Delsarte–Yudin bounds for 81 particles on the sphere S² with the Riesz repulsion 1/√r

N = 81 classical particles lie on the unit sphere in ℝ³, and r is the chord between two. The energy E sums 1/√r over all 3240 pairs, and E₀ is its minimum.

Bounds are rounded outwards (lower ones down, upper ones up). Gaps come from the printed bounds, and shares of the gap are rounded so that they add up.

With t = x·y = 1 − r²/2, a pair has f(t) = 1/(2 − 2t)^(1/4). The zonal polynomials of S² are P₁ = t, P₂ = (3t² − 1)/2, P₃ = (5t³ − 3t)/2, P₄ = (35t⁴ − 30t² + 3)/8, P₅ = (63t⁵ − 70t³ + 15t)/8, P₆ = (231t⁶ − 315t⁴ + 105t² − 5)/16, … By the addition theorem, each structure factor S_k = 1 + (2/81) Σ_pairs P_k(t) is a sum of squares. For h = Σ c_k P_k,
E = 3280.5 c₀ − 40.5 h(1) + Σ_pairs (f − h) + 40.5 Σ_(k≥1) c_k S_k,
so E₀ ≥ 3280.5 c₀ − 40.5 h(1) if h ≤ f and c₁, c₂, … ≥ 0.

Where should h touch f? The uniform moments are ⟨t^j⟩ = 0, 1/3, 0, 1/5, 0, 1/7, 0, 1/9, 0, … If S₁ to S_m vanished, a particle's 80 partners would have Σ t^j = 81⟨t^j⟩ − 1 = −1, 26, −1, 76/5, −1, 74/7, −1, 8, −1, … up to j = m. Rule m, the Gauss or Radau quadrature for these sums, puts w partners at each root t of a polynomial. As f's derivatives are nonnegative, its Hermite interpolant there is an h ≤ f. Each has c_k ≥ 0, and proves E₀ ≥ 40.5 Σ w f. The last column is the rule's own 1 + Σ w P_(m+1)(t), which no real configuration can make negative. The table skips some m, and its entries are calculated from the unrounded t and w.
m | polynomial | t (w) | f(t) | lower bound | S_(m+1)
1 | 80t + 1 | −0.013 (80) | 0.8383 | 2716 | −39
2 | (t + 1)(79t − 25) | −1 (19.99), 0.316 (60.01) | 0.7071, 0.9248 | 2820 | −43
3 | 77t² + 2t − 25 | −0.583 (39.97), 0.557 (40.03) | 0.7497, 1.031 | 2884.6 | −29
4 | (t + 1)(125t² − 46t − 25) | −1 (8.88), −0.300 (40.95), 0.668 (30.17) | 0.7071, 0.7876, 1.107 | 2913.7 | −31
5 | 120t³ + 5t² − 70t − 1 | −0.778 (22.18), −0.014 (35.49), 0.750 (22.33) | 0.7282, 0.8379, 1.190 | 2934.5 | −24
7 | 2275t⁴ + 140t³ − 1890t² − 60t + 183 | −0.863 (13.86), −0.351 (25.99), 0.319 (26.01), 0.834 (14.14) | 0.7197, 0.7800, 0.9255, 1.317 | 2954.3 | −20
11 | 3465t⁶ + 462t⁵ − 4515t⁴ − 420t³ + 1435t² + 70t − 65 | −0.934 (6.76), −0.670 (14.24), −0.258 (18.49), 0.208 (18.52), 0.623 (14.42), 0.897 (7.56) | 0.7130, 0.7397, 0.7941, 0.8915, 1.073, 1.485 | 2966.74 | −14
14 | degree 8 | −1 (1.2), −0.894 (7.09), …, 0.401 (13.76), 0.703 (10.5), 0.910 (6.09) | 0.7071, 0.7168, …, 0.9557, 1.139, 1.535 | 2968.347 | −6.8
15 | degree 8 | −0.964 (3.67), −0.817 (8.12), …, 0.426 (12.83), 0.711 (10.01), 0.911 (5.98) | 0.7103, 0.7242, …, 0.9662, 1.147, 1.538 | 2968.426 | 0
The rule for m = 16 is the same. Rule 15 has S₁₇ = 18, S₁₈ = 1.9, S₁₉ = −7.1, S₂₀ = 1.1, S₂₁ = −1.2.

For an explicit h of degree 5, round the nodes to −0.8, −0.8, 0, 0, 0.8, 0.8 (doubled where h is tangent). Calculated unrounded and shown to 4 decimals, f's divided differences are
order 0: 0.726, 0.726, 0.8409, 0.8409, 1.2574, 1.2574
order 1: 0.1008, 0.1436, 0.2102, 0.5207, 1.5718
order 2: 0.0535, 0.0832, 0.3881, 1.3139
order 3: 0.0371, 0.1905, 1.1573
order 4: 0.0959, 0.6042
order 5: 0.3177
h = 0.726 + 0.1008(t + 0.8) + 0.0535(t + 0.8)² + 0.0371(t + 0.8)²t + 0.0959(t + 0.8)²t² + 0.3177(t + 0.8)²t²(t − 0.8)
= 0.8409 + 0.2102t + 0.0116t² − 0.0128t³ + 0.3501t⁴ + 0.3177t⁵
= 0.9148 + 0.3387 P₁ + 0.2078 P₂ + 0.1361 P₃ + 0.08 P₄ + 0.0403 P₅.
Here f − h = (t + 0.8)²t²(t − 0.8)² f⁽⁶⁾(ξ)/720 ≥ 0, h(1) = 1.7177 and E₀ ≥ 2931.

Rule 15 violates S₁₉ ≥ 0. Linear programs go further, with h ≤ f proved in interval arithmetic.
degree | k > 15 held at S_k ≈ 0 | nearest shells t (w) with w ≥ 0.01, uncertified | lower bound | next S_k ≤ −0.002 (k ≤ 40) | seconds
19 | 19 | 0.433 (12.49), 0.713 (9.91), 0.911 (5.96) | 2968.436 | S₂₀ = −4.9 | 0.09
20 | 19, 20 | 0.436 (12.23), 0.713 (9.86), 0.911 (5.96) | 2968.438 | S₂₁ = −7.5 | 0.1
21 | 19, 20, 21 | 0.459 (10.23), 0.716 (9.62), 0.911 (5.93) | 2968.452 | S₂₂ = −4.9 | 0.1
22 | 18, 19, 20, 21, 22 | 0.484 (7.72), 0.718 (9.44), 0.911 (5.92) | 2968.458 | S₂₃ = −7.9 | 0.1
40 | 18, 19, 20, 21, 22, 23, 24, 25, 26, 27, 31, 33, 35, 36, 37, 38, 39 | 0.663 (5.38), 0.745 (5.39), 0.912 (5.81) | 2968.495 | – | 0.2

The best of 1000 numerical descents has, numerically, the point group C2, 41 kinds of site and the Delaunay coordinations 5 (×12), 6 (×69), with t from −1 to 0.928. Its verified energy gives 2968.495 ≤ E₀ ≤ 2968.666. Random positions average 3054.70, so the correlation energy (the amount that the upper bound saves) is 86.03. Relative to the correlation energy, the gap is 294% at degree 1, 173% at 2, 98% at 3, 64% at 4, 40% at 5, 17% at 7, 2.2% at 11, 0.37% at 14, 0.28% at 15, 0.27% at 19, 0.27% at 20, 0.25% at 21, 0.24% at 22 and 0.20% at 40.

Of the remaining gap of 0.171, Σ (f − h) supplies 45.5% (all shares are uncertified, and from unrounded values). Here the trial's pairs are assigned to the relaxed optimum's nearest shell in t, for the first 7 of 17:
r | partners, relaxed | partners, trial | share of gap
0.420 | 5.81 | 5.95 | 40.8%
0.715 | 5.39 | 5.01 | 3.0%
0.821 | 5.38 | 6.05 | 0.8%
1.059 | 9.45 | 8.79 | 0.4%
1.184 | 4.68 | 5.16 | under 0.1%
1.338 | 4.81 | 4.49 | under 0.1%
1.383 | 6.92 | 6.69 | under 0.1%
The S_k supply 54.5%, with 24.1% from those that the next table leaves out. Forbidding P_k at degree 40 adds the last column to the relative gap. A 0 means zero within the solvers' tolerance.
k | c_k | relaxed S_k | trial S_k | share of gap | loss
1 | 0.376 | 0 | 3.0×10⁻¹¹ | under 0.1% | 647%
2 | 0.260 | 0 | 1.6×10⁻⁵ | 0.1% | 254%
12 | 0.00749 | 0 | 0.040 | 7.1% | 1.7%
13 | 0.00381 | 0 | 0.051 | 4.7% | 0.87%
14 | 0.00158 | 0 | 0.086 | 3.2% | 0.33%
15 | 0.000432 | 0 | 0.55 | 5.6% | 0.071%
16 | 0 | 5.1 | 6.8 | 0% | 0
17 | 0 | 9.2 | 4.3 | 0% | 0
18 | 0.000176 | 0 | 1.0 | 4.4% | 0.0072%
19 | 0.000391 | 0 | 0.57 | 5.3% | 0.042%

No slack term can exceed the gap, so a ground state has every r ≥ 0.2 (by interval bounds on the last f − h; the trial's least is 0.380) and S₁ ≤ 0.171/(40.5c₁) ≤ 0.012, or |Σx| ≤ 0.99.